A two-dimensional donor in a lens-shaped cavity

Hard parabolas keep an electron to r + z < 1 and r − z < 8, with H = −½∇² − 1/r, in effective atomic units. Enclose E, the lowest level that is odd in y, in the continuum (y, z) plane.

Bounds are rounded outwards (lower ones down, upper ones up), as are the least and greatest ratios before they are added. Gaps come from the printed numbers.

The cavity runs from z = −4 to 0.5, so the free atom gives E ≥ −2/9. The disc of radius 0.5 about the nucleus fits inside, so a local-energy bound in it gives E ≤ 25.22. The disc of radius 4.5 contains the cavity, so a local-energy bound in it gives E ≥ −0.1517.

With ξ = r + z, η = r − z and ψ = y f(ξ)g(η), r(H − ε)ψ/ψ = α(ξ) + β(η) − 1, where
  αf = −ξf″ − 1.5f′ − ½εξf,
  βg = −ηg″ − 1.5g′ − ½εηg.
For positive f and g that vanish at the wall, min α + min β ≥ 1 proves E ≥ ε, and max α + max β ≤ 1 proves E ≤ ε, since (H − ε)ψ/ψ then has one sign (Barta). Put ξ = t in f and η = 8t in g, with derivatives in t from now on. When a quotient's numerator and denominator are expanded in t^j(1 − t)^(n − j), it is a weighted mean of the ratios of their coefficients.

At ε = 0.8:
  αf = −t f″ − 1.5f′ − 0.4t f, and a finite α needs f″(1) = −(3/2)f′(1),
  f = (1 − t)(7 − 3t) = 7 − 10t + 3t²,
  α = (15 − 2.8t + 1.2t²)/(7 − 3t),
  with ratios 15/7 ≈ 2.143, 27.2/11 ≈ 2.473, 13.4/4 ≈ 3.350.
  βg = −0.125t g″ − 0.1875g′ − 3.2t g, and a finite β needs g″(1) = −(3/2)g′(1),
  g = (1 − t)(1 + 7t + 11t² − 20t⁴ + 9t⁵) = 1 + 6t + 4t² − 11t³ − 20t⁴ + 29t⁵ − 9t⁶,
  β = (−1.125 − 6.825t − 11.5875t² + 20.6125t³ − 43.875t⁴ + 64t⁵ − 28.8t⁶)/(1 + 7t + 11t² − 20t⁴ + 9t⁵),
  with ratios −1.125/1 ≈ −1.125, −13.575/13 ≈ −1.044, −62.5875/61 ≈ −1.026, −116.4875/134 ≈ −0.869, −136.6875/131 ≈ −1.043, −49.1375/54 ≈ −0.910, −7.6/8 ≈ −0.950.
Since 2.14 − 1.13 > 1, E ≥ 0.8.

At ε = 1.1:
  αf = −t f″ − 1.5f′ − 0.55t f,
  f = (1 − t)(8 − 5t + t²) = 8 − 13t + 6t² − t³,
  α = (19.5 − 14.9t + 2.75t² − 0.55t³)/(8 − 5t + t²),
  with ratios 19.5/8 ≈ 2.438, 43.6/19 ≈ 2.295, 31.45/15 ≈ 2.097, 6.8/4 ≈ 1.700.
  βg = −0.125t g″ − 0.1875g′ − 4.4t g,
  g = (1 − t)(1 + 9t + 23t² + 14t³ − 35t⁴ − 7t⁵ + 11t⁶) = 1 + 8t + 14t² − 9t³ − 49t⁴ + 28t⁵ + 18t⁶ − 11t⁷,
  β = (−1.5 − 14.65t − 38.0375t² + 10.6125t³ − 46.0375t⁴ + 81.8125t⁵ + 30.8t⁶ − 48.4t⁷)/(1 + 9t + 23t² + 14t³ − 35t⁴ − 7t⁵ + 11t⁶),
  with ratios −1.5/1 ≈ −1.500, −25.15/16 ≈ −1.572, −157.4375/98 ≈ −1.607, −451.825/299 ≈ −1.511, −729.4625/466 ≈ −1.565, −624.25/358 ≈ −1.744, −189.825/124 ≈ −1.531, −25.4/16 ≈ −1.588.
Since 2.44 − 1.50 < 1, E ≤ 1.1.

Polynomials fitted to flatten α and β do better, and are checked exactly. Numerical solutions guide the fits and each ε. The ranges are taken at ε ≈ E, and gaps are relative to the rise 1.20 above the free level. Degrees 2 and 3 gave no enclosure.
degree | range of α | range of β | lower | upper | relative gap | seconds
4 | 0.0046 | 0.49 | 0.90 | 1.14 | 0.20 | 0.1
6 | 3.5e-6 | 0.021 | 0.969 | 0.980 | 0.0092 | 0.2
8 | 1.3e-9 | 0.0013 | 0.97380 | 0.97440 | 5.0e-4 | 0.1
11 | 1.6e-14 | 5.9e-6 | 0.9740972 | 0.9741000 | 2.3e-6 | 0.2
15 | 5.0e-16 | 5.3e-10 | 0.97409859249 | 0.97409859274 | 2.1e-10 | 0.3
α and β approach the separation constants 2.329 and −1.329 (uncertified).

Varying the limit on r + z:
limit on r + z | lower | upper
0.7 | 1.44522 | 1.44523
0.9 | 1.10054 | 1.10055
1 | 0.97409 | 0.97410
1.4 | 0.62728 | 0.62729